The first gap of the optical superlattice −3 cos 4x − 6 cos 6x + 8 cos 10x

An atom on the infinite line has H = −d²/dx² + V with V = −3 cos 4x − 6 cos 6x + 8 cos 10x, of period π, in recoil units. Bound the gap between bands 1 and 2.

Bounds are rounded outwards (lower ones down, upper ones up). Percentages, and bounds on the gap for this V, come from the printed numbers.

V is even, so by Floquet theory gap n lies between the levels aₙ and bₙ that grow out of cos nx and sin nx. Here they are a₁ and b₁, of antiperiod π. Subdividing the period proves V ≥ v = −10.9, against −17 from the amplitudes alone.

a₁ is the lowest level among cos x, cos 3x, cos 5x, …, where
V cos x = −1.5 cos 3x − 4.5 cos 5x − 3 cos 7x + 4 cos 9x + 4 cos 11x
V cos 3x = −1.5 cos x − 3 cos 3x + 2.5 cos 7x − 3 cos 9x + 4 cos 13x
V cos 5x = −4.5 cos x + 4 cos 5x − 1.5 cos 9x − 3 cos 11x + 4 cos 15x
V cos 7x = −3 cos x + 2.5 cos 3x − 1.5 cos 11x − 3 cos 13x + 4 cos 17x
V cos 9x = 4 cos x − 3 cos 3x − 1.5 cos 5x − 1.5 cos 13x − 3 cos 15x + 4 cos 19x
Twice the mean of f(H − E)g, for f and g up to cos 9x, is the matrix

  [1 − E, −1.5, −4.5, −3, 4]
  [−1.5, 6 − E, 0, 2.5, −3]
  [−4.5, 0, 29 − E, 0, −1.5]
  [−3, 2.5, 0, 49 − E, 0]
  [4, −3, −1.5, 0, 81 − E]

At E = −0.29 its pivots in Gaussian elimination (exact in sign) are 1.29, 4.55, 7.57, 24.3 and −0.173. As one is negative, min–max gives a₁ < −0.29. On the omitted waves H − E ≥ q² + v − E, where q ≥ 11 is the wave number. So the Schur complement is at least the matrix minus Σ uuᵀ/(q² + v − E), with u each wave's column of couplings. For the lower bound take E = −0.4:

omitted | u | denominator
cos 11x | (4, 0, −3, −1.5, 0) | 121 − 10.9 + 0.4 = 110.5
cos 13x | (0, 4, 0, −3, −1.5) | 169 − 10.9 + 0.4 = 158.5
cos 15x | (0, 0, 4, 0, −3) | 225 − 10.9 + 0.4 = 214.5
cos 17x | (0, 0, 0, 4, 0) | 289 − 10.9 + 0.4 = 278.5
cos 19x | (0, 0, 0, 0, 4) | 361 − 10.9 + 0.4 = 350.5

The entries that change are
(1, 1): 1.4 − 16/110.5 ≈ 1.2552
(1, 3): −4.5 + 12/110.5 ≈ −4.3914
(1, 4): −3 + 6/110.5 ≈ −2.9457
(2, 2): 6.4 − 16/158.5 ≈ 6.2991
(2, 4): 2.5 + 12/158.5 ≈ 2.5757
(2, 5): −3 + 6/158.5 ≈ −2.9621
(3, 3): 29.4 − 9/110.5 − 16/214.5 ≈ 29.2440
(3, 4): 0 − 4.5/110.5 ≈ −0.0407
(3, 5): −1.5 + 12/214.5 ≈ −1.4441
(4, 4): 49.4 − 2.25/110.5 − 9/158.5 − 16/278.5 ≈ 49.2654
(4, 5): 0 − 4.5/158.5 ≈ −0.0284
(5, 5): 81.4 − 2.25/158.5 − 9/214.5 − 16/350.5 ≈ 81.2982

The pivots become 1.26, 4.51, 7.77, 25.3 and 1.27. As none is negative, a₁ ≥ −0.4.

b₁ is the lowest level among sin x, sin 3x, sin 5x, …, where
V sin x = 1.5 sin 3x + 1.5 sin 5x − 3 sin 7x − 4 sin 9x + 4 sin 11x
V sin 3x = 1.5 sin x + 3 sin 3x − 5.5 sin 7x − 3 sin 9x + 4 sin 13x
V sin 5x = 1.5 sin x − 4 sin 5x − 1.5 sin 9x − 3 sin 11x + 4 sin 15x
V sin 7x = −3 sin x − 5.5 sin 3x − 1.5 sin 11x − 3 sin 13x + 4 sin 17x
V sin 9x = −4 sin x − 3 sin 3x − 1.5 sin 5x − 1.5 sin 13x − 3 sin 15x + 4 sin 19x
Up to sin 9x the matrix is

  [1 − E, 1.5, 1.5, −3, −4]
  [1.5, 12 − E, 0, −5.5, −3]
  [1.5, 0, 21 − E, 0, −1.5]
  [−3, −5.5, 0, 49 − E, 0]
  [−4, −3, −1.5, 0, 81 − E]

At E = 0.43 its pivots are 0.570, 7.62, 14.6, 26.3 and −4.15. As one is negative, b₁ < 0.43. For the lower bound take E = 0.26:

omitted | u | denominator
sin 11x | (4, 0, −3, −1.5, 0) | 121 − 10.9 − 0.26 = 109.84
sin 13x | (0, 4, 0, −3, −1.5) | 169 − 10.9 − 0.26 = 157.84
sin 15x | (0, 0, 4, 0, −3) | 225 − 10.9 − 0.26 = 213.84
sin 17x | (0, 0, 0, 4, 0) | 289 − 10.9 − 0.26 = 277.84
sin 19x | (0, 0, 0, 0, 4) | 361 − 10.9 − 0.26 = 349.84

The entries that change are
(1, 1): 0.74 − 16/109.84 ≈ 0.594334
(1, 3): 1.5 + 12/109.84 ≈ 1.609250
(1, 4): −3 + 6/109.84 ≈ −2.945375
(2, 2): 11.74 − 16/157.84 ≈ 11.638632
(2, 4): −5.5 + 12/157.84 ≈ −5.423974
(2, 5): −3 + 6/157.84 ≈ −2.961987
(3, 3): 20.74 − 9/109.84 − 16/213.84 ≈ 20.583240
(3, 4): 0 − 4.5/109.84 ≈ −0.040969
(3, 5): −1.5 + 12/213.84 ≈ −1.443883
(4, 4): 48.74 − 2.25/109.84 − 9/157.84 − 16/277.84 ≈ 48.604909
(4, 5): 0 − 4.5/157.84 ≈ −0.028510
(5, 5): 80.74 − 2.25/157.84 − 9/213.84 − 16/349.84 ≈ 80.637922

The pivots become 0.594, 7.85, 14.1, 27.8 and 2.79. As none is negative, b₁ ≥ 0.26.

So 0.55 ≤ b₁ − a₁ ≤ 0.83. With other numbers of waves in each sector:

waves | a₁ | b₁ | uncertainty/gap | time
1 | [−3.0, 1.1] | [−2.7, 1.1] | 1181% | 3 ms
2 | [−1.2, 0.6] | [0.15, 0.80] | 366% | 2 ms
3 | [−0.46, −0.06] | [0.20, 0.70] | 135% | 2 ms
4 | [−0.42, −0.17] | [0.24, 0.58] | 88% | 2 ms
5 | [−0.40, −0.29] | [0.26, 0.43] | 42% | 2 ms
6 | [−0.3894, −0.3835] | [0.2795, 0.2829] | 1.4% | 2 ms
7 | [−0.3892, −0.3863] | [0.2796, 0.2808] | 0.61% | 2 ms
8 | [−0.38904, −0.38867] | [0.27971, 0.28016] | 0.12% | 3 ms
9 | [−0.389020, −0.388943] | [0.27972, 0.27985] | 0.031% | 2 ms
10 | [−0.389019, −0.388994] | [0.279726, 0.279773] | 0.011% | 2 ms
11 | [−0.38901781, −0.38901706] | [0.27972793, 0.27972868] | 0.00022% | 2 ms

The gap therefore lies in [0.66874499, 0.66874649]. Against b₁ ≈ 0.27973, the upper bound from five waves, 0.42222, is 0.14249 too high and the lower one, 0.26568, is 0.01405 too low. Using the smallest denominator throughout would leave it 0.01625 too low. Aronszajn's projection of V − v on the same waves leaves it 0.00893 too low.

A band's Wannier function is centred on x = 0 if its two edges have the same parity, and on π/2 otherwise (Kohn, Zak). Certified with up to 24 waves, and rounded outwards:

band | bottom | top | centre
1 | a₀ ≥ −0.99 | a₁ ≤ −0.38 | 0
2 | b₁ ≥ 0.27 | a₂ ≤ 1.81 | π/2
3 | b₂ ≥ 3.89 | a₃ ≤ 5.86 | π/2

Changing one amplitude:

amplitude of cos 10x | a₁ − b₁
−8 | [−1.27, −1.26]
0 | [−0.941, −0.940]
4 | [−0.799, −0.798]
8 | [−0.669, −0.668]
16 | [−0.447, −0.446]
24 | [−0.268, −0.267]